Casimir bounds for Fe₁₂ as a pentagonal trapezohedron

All 12 sites are Fe³⁺ (s = 5/2). H = Σ J Sᵢ·Sⱼ over 20 bonds (model values, cm⁻¹):
J = 20 on 1–11, 2–12, 3–11, 4–12, 5–11, 6–12, 7–11, 8–12, 9–11, 10–12
J = 10 on 1–2, 1–10, 2–3, 3–4, 4–5, 5–6, 6–7, 7–8, 8–9, 9–10
Bound E₀, the lowest of its 2.2×10⁹ energies, by splitting H into solvable pieces.

Bounds are rounded outwards (lower ones down, upper ones up). Gaps, the slack and its shares come from the printed numbers.

If H is a sum of pieces, E₀ is at least the sum of their lowest eigenvalues. S(A) sums the spins on the sites A, so S(A)² = Σ s(s+1) + 2Σ Sᵢ·Sⱼ. Two such spins of sizes a and b, coupled to c (written a ⊗ b → c), have S(A)·S(B) = [c(c+1) − a(a+1) − b(b+1)]/2. Images are under the 20 symmetries generated by (2 10)(3 9)(4 8)(5 7) and (1 2 3 4 5 6 7 8 9 10)(11 12).

Minimizing each bond, E₀ ≥ −10×10×(5/2)×(5/2 + 1) − 10×20×(5/2)×(5/2 + 1) = −2625. That would need S₁₁·S(1,3,5,7,9) = −5×8.75 = −43.75, below its minimum −33.75.

A star is a site with some of its neighbours. A linear program shares the couplings among stars:
  15 S₁₁·S(1,3,5,7,9) ≥ −15×(5/2)×(25/2 + 1) = −506.25; likewise S₁₂·S(2,4,6,8,10)
  5 S₁·S(2,10,11) ≥ −5×(5/2)×(15/2 + 1) = −106.25 [10 images]
Pairs in several pieces get their full J: 2×5 = 10 on 1–2; 15 + 5 = 20 on 1–11 (and pairs equivalent by symmetry). So E₀ ≥ −2×506.25 − 10×106.25 = −2075. Bicliques such as S(1,3)·S(2,11) gain nothing.

Any state's mean energy bounds E₀ from above. A collinear state with 2, 4, 6, 8, 10, 11 down satisfies every bond and gives −10×125 − 10×62.5 = −1875. In a coupled state Sᵢ acts as gᵢS(A) (projection theorem), with g = 1 at first. Joining A to B adds the energy K times the product S(A)·S(B), where K = Σ J gᵢgⱼ over the bonds between them:
  Align S(1,3,5,7,9) to 25/2: g = 1/5.
  Align S(2,4,6,8,10) to 25/2: g = 1/5.
  S(1,3,5,7,9) with S₁₁, 25/2 ⊗ 5/2 → 10: product (110 − 168.75 − 8.75)/2 = −33.75, K = 5×20×(1/5) = 20, energy −675; g scales by (168.75 − 33.75)/110 = 27/22 and −5/22.
  S(1,3,5,7,9,11) with S₁₂, 10 ⊗ 5/2 → 25/2: product (168.75 − 110 − 8.75)/2 = 25, K = 0, energy 0; g scales by (110 + 25)/168.75 = 4/5 and 1/5.
  S(1,3,5,7,9,11,12) with S(2,4,6,8,10), 25/2 ⊗ 25/2 → 0: product (0 − 168.75 − 168.75)/2 = −168.75, K = 10×10×(54/275)×(1/5) + 5×20×(1/5)×(1/5) = 436/55, energy −14715/11.
So E₀ ≤ −675 − 14715/11 = −22140/11, with S = 0.

method | certified E₀ | relative gap to −2033.7
20 bonds | ≥ −2625.0 | 29%
+ 92 stars | ≥ −2075.0 | 2.0%
+ 10 bicliques | ≥ −2075.0 | 2.0%
+ mixtures of S(A)², S(B)², S(A)·S(B) on pairs, ≤ 6 connected sites, stars or bicliques (<0.1 s) | ≥ −2075.0 | 2.0%
SDP, ⟨O†O⟩ ≥ 0 for O linear in the spins (8 moments, <0.1 s) | ≥ −2625.1 | 29%
SDP, O quadratic (155 moments, 0.2 s) | ≥ −2034.9 | 0.059%
collinear | ≤ −1875.0 | 7.8%
coupled | ≤ −2012.7 | 1.0%
matrix-product state (80 multiplets kept, S = 0, 2 s) | ≤ −2033.7 | 0

Uncertified ⟨Sᵢ·Sⱼ⟩, averaged over images, in the matrix-product state (coupled state in brackets): −6.95 (−6.63) on 1–2, −6.69 (−6.75) on 1–11. The last split's slack, −2033.7 + 2075 = 41.3, divides among its pieces by how far their means in that state (from unrounded correlations) exceed their minima:
piece | mean | minimum | share with images
5 S₁·S(2,10,11) | −102.97 | −106.25 | 79%
15 S₁₁·S(1,3,5,7,9) | −502.0 | −506.25 | 21%